Zero-point isotope shift between ¹²C³⁵Cl and ¹²C³⁷Cl

The ²Π state of ¹²C³⁵Cl, not rotating and with electron spin ignored, is modelled in cm⁻¹ on the whole line by

H = −5.45308 d²/dx² + V, V = 34850y² − 2300y³ + 4900y⁴ − 700y⁵, y = 1 − e⁻ˣ < 1.

Here x = 1.7(r − 1.656) for a bond length r in Å, and the reduced mass 8.93414 u gives the kinetic coefficient K = 5.45308. V was fitted to CCSD(T)/def2-TZVPP energies from 1.43 to 2.06 Å (rms error 9 cm⁻¹ about its unrounded minimum) and made to keep a single well outside that range; the rounded numbers define H.

For ¹²C³⁷Cl (reduced mass 9.05918 u) V is the same and K = 5.37781. With E(K) the lowest eigenvalue, bound Δ = E(5.45308) − E(5.37781), and the rms spread of r in ¹²C³⁵Cl. All claims are about this model, not about experiment.

Bounds, including derived ones and any figure marked "at least", are rounded outwards (lower ones down, upper ones up). Percentages of Δ come from the printed bounds, and ⟨V⟩ is the printed upper bound less the kinetic energy.

Sturm's theorem gives V ≥ 34613(y − 0.00016)² − 0.11, a Morse curve, so at each K used below

E(K) ≥ 0.99984√(34613K) − K/4 − 0.11.

This is 432.90 for ¹²C³⁵Cl and 429.91 for ¹²C³⁷Cl. The state exp(−px − be⁻ˣ) has kinetic energy Kp/2. For ¹²C³⁵Cl, p = 79.65 and b = 80.2 give 217.1689 and ⟨V⟩ ≈ 217.8716, so E ≤ 435.0405, with energy variance 10.55. For ¹²C³⁷Cl, p = 80.15 and b = 80.7 give 215.5157 and ⟨V⟩ ≈ 216.5181, so E ≤ 432.0338, with energy variance 10.54. From V ≥ 34700(y − 0.0005)² − 2, the next levels are at least 1290 and 1281.2. Temple's inequality subtracts 10.55/854.96 and 10.54/849.17, leaving the lower bounds 435.0281 and 432.0213.

Subtracting gives 0.8 ≤ Δ ≤ 5.2 with the Morse bound. But H is linear in K, so E(K) is concave, and the slope Δ/0.07527 lies between those of chords reaching a distance h further out on either side, to fictitious masses. Errors in E are then multiplied by 0.07527/h, while curvature costs more as h grows. With h = 0.8, the Morse formula gives E(6.25308) ≥ 463.48 and E(4.57781) ≥ 396.74, so

(463.48 − 435.0405)/0.8 ≤ Δ/0.07527 ≤ (432.0338 − 396.74)/0.8, or 2.67 ≤ Δ ≤ 3.33.

The table repeats this with three grades of bound on E, each also calculated at the fictitious masses. The last multiplies the trial state by a sextic in y (5 ms per mass), which gives [435.0368038, 435.0368040] and [432.0301296, 432.0301297] for the two real ones.

Δ from | Morse | Temple | Temple, 7 functions
subtraction | [0.8, 5.2] | [2.994, 3.020] | [3.0066741, 3.0066744]
h = 3 | [2.5, 3.7] | [2.66, 3.63] | [2.66, 3.63]
h = 0.8 | [2.67, 3.33] | [2.89, 3.15] | [2.89, 3.14]
h = 0.2 | [2.1, 3.9] | [2.964, 3.051] | [2.969, 3.046]
h = 0.05 | [−0.3, 6.2] | [2.970, 3.043] | [2.989, 3.025]
h = 0.01 | [−14, 19] | [2.90, 3.12] | [2.994, 3.019]

With the Morse bound, chords at h = 0.8 narrow the width from 146% of Δ to 22%. With Temple's, subtraction (0.86% of Δ) beats the best chords (2.4%, at h = 0.05). With 7 functions, subtraction (1.0×10⁻⁵% of Δ) beats the best chords (0.83%, at h = 0.01). The table's best ends give 3.0066741 ≤ Δ ≤ 3.0066744 cm⁻¹. The harmonic rule √34850·(√5.45308 − √5.37781) = 3.01911 is too high by at least 0.012; less the Morse term 0.07527/4 it is 3.00029, too low by at least 0.0063.

The slope dE/dK is ⟨−d²/dx²⟩. Chords to K = 5.45308 ± 0.005, with 11 functions, put it between 39.7971 and 39.8155, so Heisenberg's inequality gives Var x ≥ 1/(4·39.8155). In the other direction, the sum rule Σₙ(Eₙ − E₀)|x₀ₙ|² = 5.45308 gives Var x ≤ 5.45308/(E₁ − E₀). From V ≥ 34800(y − 0.0008)² − 4, E₂ ≥ 2138, and Lehmann's method with 10 functions proves E₁ − E₀ ≥ 862.07. Dividing by the scale 1.7 Å⁻¹, the rms spread of r in ¹²C³⁵Cl lies in [4.661, 4.679] pm. A grid solution has 4.670 pm, with 0.71% of the sum rule beyond n = 1 (both uncertified). The harmonic value 4.65207 pm is too low by at least 0.0089 pm.

Gaps and ratios use the printed bounds unless stated. Intermediate decimals and uncertified values are each rounded from full precision.